Moment hierarchy for the transverse-field Ising antiferromagnet on the dice lattice with the diagonals of its squares, J = (1, 1, 1), h = 2

Spins 1/2 with Pauli matrices X, Y, Z sit on the infinite dice lattice with the diagonals of its squares. Its 2D cell has three sites (A, B1, B2), and B1(1,0) is B1 shifted by (1,0) cells. Each cell's twelve bonds form three symmetry classes:
class 1, J₁ = 1: A–B1, A–B1(1,0), A–B1(0,1), A–B2, A–B2(0,1), A–B2(−1,1) (making a connected net)
class 2, J₂ = 1: B1–B2, B1–B2(−1,0), B1–B2(−1,1) (diagonals, making a connected net)
class 3, J₃ = 1: A–A(1,0), A–A(0,1), A–A(1,−1) (diagonals, making a connected net)
H = Σ J ZᵢZⱼ − h Σ Xᵢ counts each bond once, with h = 2. Bound the ground-state energy per site, e.

Bounds and proved ranges are rounded outwards (lower ends down, upper ends up). Gaps and percentages come from the printed numbers.

Let z₁, z₂, z₃ be the means of ⟨ZZ⟩ over each class and x(A), x(B) those of ⟨X⟩ over each letter's sites. Then e = 2z₁ + z₂ + z₃ − (2/3)x(A) − (4/3)x(B). Squares give a first bound. Products are symmetrized, so that anticommuting strings cancel, and a string outside H is bounded by ±1.
Call A site 0 and B1, B2, B1(1,0), B1(0,1), B2(0,1), B2(−1,1), A(1,0), A(−1,0), A(0,1), A(0,−1), A(1,−1), A(−1,1) sites 1 to 12, with T₁ = Z₀Z₁+Z₀Z₂+Z₀Z₃+Z₀Z₄+Z₀Z₅+Z₀Z₆, T₂ = Z₀Z₇+Z₀Z₈+Z₀Z₉+Z₀Z₁₀+Z₀Z₁₁+Z₀Z₁₂ and T₃ = X₀. For V = −1.17 − 0.14 T₂ + T₃,
  0 ≤ V² = 1.3689 + 0.3276 T₂ − 2.34 T₃ + 0.0196 T₂² − 0.28 T₂T₃ + T₃².
On average T₂ = 6z₃, T₃ = x(A), T₂² ≤ 24 + 12z₃, T₂T₃ = 0 and T₃² = 1, so 2.2008 z₃ − 2.34 x(A) ≥ −2.8393.
Call B1 site 0 and A, A(−1,0), A(0,−1), B2, B2(−1,0), B2(−1,1) sites 1 to 6, with T₁ = Z₀Z₁+Z₀Z₂+Z₀Z₃, T₂ = Z₀Z₄+Z₀Z₅+Z₀Z₆ and T₃ = X₀. For V = −1.42 − 0.37 T₁ − 0.25 T₂ + T₃,
  0 ≤ V² = 2.0164 + 1.0508 T₁ + 0.71 T₂ − 2.84 T₃ + 0.1369 T₁² + 0.185 T₁T₂ − 0.74 T₁T₃ + 0.0625 T₂² − 0.5 T₂T₃ + T₃².
On average T₁ = 3z₁, T₂ = 3z₂, T₃ = x(B), T₁² = 3 + 6z₃, T₁T₂ ≤ 3 + 6z₁, T₁T₃ = 0, T₂² ≤ 9, T₂T₃ = 0 and T₃² = 1, so 4.2624 z₁ + 2.13 z₂ + 0.8214 z₃ − 2.84 x(B) ≥ −4.5446.
Multiplying by 0.2793 and 0.4692 and adding gives e ≥ −2.92535 + R, with the remainder R = 0.00009 z₁ + 0.00061 z₂ − 0.00009 z₃ − 0.01311 x(A) − 0.00081 x(B) (rounded away from zero). Since z₁ ≥ −1, z₂ ≥ −1, z₃ ≤ 1, x(A) ≤ 1 and x(B) ≤ 1, R ≥ −0.01471. So e ≥ −2.9401.

Any state bounds e from above. These repeat a unit along the given cell vectors, perhaps with commuting or disjoint gates on top, so that interval arithmetic can evaluate them on the infinite lattice.
optimized unit | repeated by | e ≤
nine unentangled spins | (1,1) (1,−2) | −2.1481
nine spins with 36 commuting gates exp(−iθSᶻSᶻ), one a bond, in local axes | (1,1) (1,−2) | −2.2729
one 15-site cluster | (2,−3) (1,1) | −2.2254
one 15-site cluster joined by three 4-site gates | (2,−3) (1,1) | −2.2677

The matrix ⟨P†Q⟩ over any list of operators is positive semidefinite in every state. A ground state averaged over symmetries keeps its energy, so entries can be equated under translations and 12 point operations, and many vanish or coincide by spin symmetries and time reversal. Optimizing over the remaining entries, or moments, is a semidefinite program, whose dual certificate is verified in interval arithmetic. Lists are centred on A and B1, with 1 included, and reach is the sum of an operator's sites' distances from the centre, in bonds. For example, with A, B1, A(1,0), B2 as sites 0 to 3, the matrix's real part includes
P \ Q | Z₀ | Z₁ | Z₂ | Z₃ | iY₀
Z₀ | 1 | z₁ | z₃ | z₁ | x(A)
Z₁ | z₁ | 1 | ⟨Z₁Z₂⟩ | z₂ | 0
Z₂ | z₃ | ⟨Z₁Z₂⟩ | 1 | ⟨Z₂Z₃⟩ | 0
Z₃ | z₁ | z₂ | ⟨Z₂Z₃⟩ | 1 | 0
iY₀ | x(A) | 0 | 0 | 0 | 1

rung | operators added (how many at each centre) | moments | e ≥ | relative gap to −2.2729 | uncertified z₁, z₂, z₃, x(A), x(B) | seconds
1 | X, Y, Z to reach 1 (39+21); H's own bond strings to reach 1 (12+6) | 45 | −2.4218 | 6.6% | −0.12, −0.41, −0.19, 0.82, 0.78 | <0.1
2 | X, Y, Z to reach 2 (129+75); H's own bond strings to reach 2 (36+15) | 203 | −2.3592 | 3.8% | −0.10, −0.38, −0.18, 0.81, 0.80 | 0.2
3 | other Pauli strings on bonds to reach 2 (288+120) | 1192 | −2.3337 | 2.7% | −0.09, −0.32, −0.16, 0.84, 0.83 | 2
4 | X, Y, Z to reach 4 (471+363); H's own bond strings to reach 4 (144+78) | 3009 | −2.3271 | 2.4% | −0.09, −0.30, −0.15, 0.85, 0.84 | 27

Starting from rung 3's −2.3337, each group of operators is either dropped or extended by one shell, and the extensions' gains were used to choose rung 4:
operators | e ≥ if dropped | next reach (how many) | moments | e ≥ if extended
X, Y, Z | −2.4101 | 3 (273+192) | 1717 | −2.3284
H's own bond strings | −2.3337 | 3 (84+45) | 1448 | −2.3337
other Pauli strings on bonds | −2.3592 | 3 (672+360) | 2828 | −2.3294
Dropping X, Y, Z costs most, 0.0764 or 126% of that rung's gap. Of the extensions that were run, that of X, Y, Z gains most, 0.0053 or 8.7% of that rung's gap.

Rung 4 raises the −2.9401 worked out above to −2.3271, with a separate certificate that isn't printed. So −2.3271 ≤ e ≤ −2.2729, which is 0.1248 to 0.1790 below the unentangled state's −2.1481. Minimizing and maximizing a mean under rung 3 and e ≤ −2.2729 bounds it too.
symmetry-averaged mean | rung 4, uncertified | best trial state | proved range
z₁ | −0.095 | −0.069 | −0.195 to −0.009
z₂ | −0.296 | −0.307 | −0.669 to −0.044
z₃ | −0.152 | −0.099 | not run
x(A) | 0.847 | 0.917 | not run
x(B) | 0.844 | 0.838 | 0.570 to 0.973
ZZ on A–B2(1,0) (2 steps) | 0.098 | not run | −0.051 to 0.413
ZZ on A–B1(−1,0) (2 steps) | −0.008 | not run | −0.138 to 0.092
ZZ on A–B2(2,0) (3 steps) | −0.023 | not run | −0.187 to 0.141
ZZ on A–B1(−1,−1) (3 steps) | 0.014 | not run | not run
ZZ on A–B2(−2,−1) (4 steps) | 0.009 | not run | not run

At other values of h, rung 3 and a state with commuting gates, its repeating unit and angles chosen afresh for each row, give these bounds, beside some of the rung's uncertified means:
h | e ≥ | e ≤ | relative gap | x(A) | x(B) | ZZ on A–B2(1,0)
0.5 | −1.4570 | −1.4325 | 1.7% | 0.51 | 0.26 | 0.10
1 | −1.6677 | −1.6165 | 3.2% | 0.59 | 0.45 | 0.15
1.5 | −1.9566 | −1.8904 | 3.5% | 0.73 | 0.64 | 0.15
2.5 | −2.7731 | −2.7352 | 1.4% | 0.89 | 0.92 | 0.08
3 | −3.2354 | −3.2100 | 0.79% | 0.92 | 0.95 | 0.06
4 | −4.1869 | −4.1732 | 0.33% | 0.95 | 0.97 | 0.04